Shifting the density of four strictly correlated atoms on 7 sites of a kagome lattice

A finite lattice model has four atoms, at most one per site. Along two unit vectors at 60°, the sites are A (2,0), B (1,1), C (3,1), D (0,2), E (1,2), F (2,2), G (1,3):

    A
   B   C
  D E F
     G

The soft-core pair energy 100/(1 + r⁶/64) is rounded to w = 98, 70, 50, 16 at squared distances r² = 1, 3, 4, 7. For 0 ≤ x ≤ 0.7 the mean occupations are ρ = A 0.25 + x, B 0.85 − x, C 0.25, D 0.75, E 0.6, F 1 − x, G 0.3 + x. A plan is a mixture of configurations (lists of occupied sites) with these means, and V(x) is the least mean repulsion of any plan.

The pair energies are
   B  C  D  E  F  G
A 98 70 50 70 50 16
B    50 98 98 70 50
C       16 70 98 50
D          98 50 70
E             98 98
F                98

Lower bounds. For a potential u on the sites, let c be the least of repulsion minus summed u over the 35 configurations. Averaging over a plan gives V(x) ≥ c + Σ u_i ρ_i(x), a line of slope u_A + u_G − u_B − u_F. Each u below is optimal at the stated x, and a configuration that attains c is in brackets.
1. At x = 0, u = (0, 96, 0, 48, 130, 96, 48) has c = 382 − 240 = 142 (ABFG) and Σuρ = 306 − 144x, so V ≥ 448 − 144x.
2. At x = 0.7, u = (14, 62, 0, 34, 130, 62, 48) has c = 430 − 254 = 176 (ABEG) and Σuρ = 236.1 − 62x, so V ≥ 412.1 − 62x.
3. Lines 1 and 2 cross at x ≈ 0.44, where u = (14, 110, 0, 82, 164, 96, 82) has c = 430 − 370 = 60 (ABEG) and Σuρ = 377.5 − 110x, so V ≥ 437.5 − 110x.
4. Lines 1 and 3 cross at x ≈ 0.31, where u = (14, 110, 0, 62, 144, 96, 62) has c = 430 − 330 = 100 (ABEG) and Σuρ = 344.5 − 130x, so V ≥ 444.5 − 130x.
5. Lines 2 and 3 cross at x ≈ 0.53, where u = (14, 76, 0, 48, 130, 62, 48) has c = 430 − 268 = 162 (ABEG) and Σuρ = 258.5 − 76x, so V ≥ 420.5 − 76x.

Upper bounds. At both ends, and wherever the highest line changes, a plan attains it:
x = 0: 0.35 BDEF + 0.25 BCDF + 0.15 BEFG + 0.1 ABFG + 0.1 ADEF + 0.05 ADFG costs 0.35·512 + 0.25·382 + 0.15·512 + 0.1·382 + 0.1·416 + 0.05·334 = 448.
Lines 1 and 4, x = 3.5/14 = 0.25: 0.35 ADEF + 0.25 BCDG + 0.15 BEFG + 0.1 ABFG + 0.1 BDEF + 0.05 ADFG costs 0.35·416 + 0.25·334 + 0.15·512 + 0.1·382 + 0.1·512 + 0.05·334 = 412.
Lines 4 and 3, x = 7/20 = 0.35: 0.35 ADEF + 0.25 BCDG + 0.15 ADFG + 0.15 BEFG + 0.1 ABEG costs 0.35·416 + 0.25·334 + 0.15·334 + 0.15·512 + 0.1·430 = 399.
Lines 3 and 5, x = 17/34 = 0.5: 0.3 ADFG + 0.2 ADEF + 0.15 ADEG + 0.15 BCEG + 0.1 ABEG + 0.1 BCDG costs 0.3·334 + 0.2·416 + 0.15·402 + 0.15·416 + 0.1·430 + 0.1·334 = 382.5.
Lines 5 and 2, x = 8.4/14 = 0.6: 0.3 ADFG + 0.25 ADEG + 0.15 BCEG + 0.1 ABEG + 0.1 ACDG + 0.1 ADEF costs 0.3·334 + 0.25·402 + 0.15·416 + 0.1·430 + 0.1·272 + 0.1·416 = 374.9.
x = 0.7: 0.35 ADEG + 0.2 ACDG + 0.2 ADFG + 0.1 ABEG + 0.1 AEFG + 0.05 BCEG costs 0.35·402 + 0.2·272 + 0.2·334 + 0.1·430 + 0.1·430 + 0.05·416 = 368.7.
Mixing neighbouring plans attains it in between, so V is exact throughout. Its greatest sag below its end-to-end chord is 9.35, and relative to that the largest gap was 47% with 2 lines and 11% with 3 or 4.

At a kink two potentials are optimal, so their difference stops a combination of counts n from fluctuating:
x | slope | in every optimal plan
0.25 | −144 → −130 | n(CF) = 1
0.35 | −130 → −110 | n(DEG) = 2
0.5 | −110 → −76 | n(AC) = 1
0.6 | −76 → −62 | n(BD) = 1
For any bias b between −110 and −76, V(x) − bx is least at x = 0.5.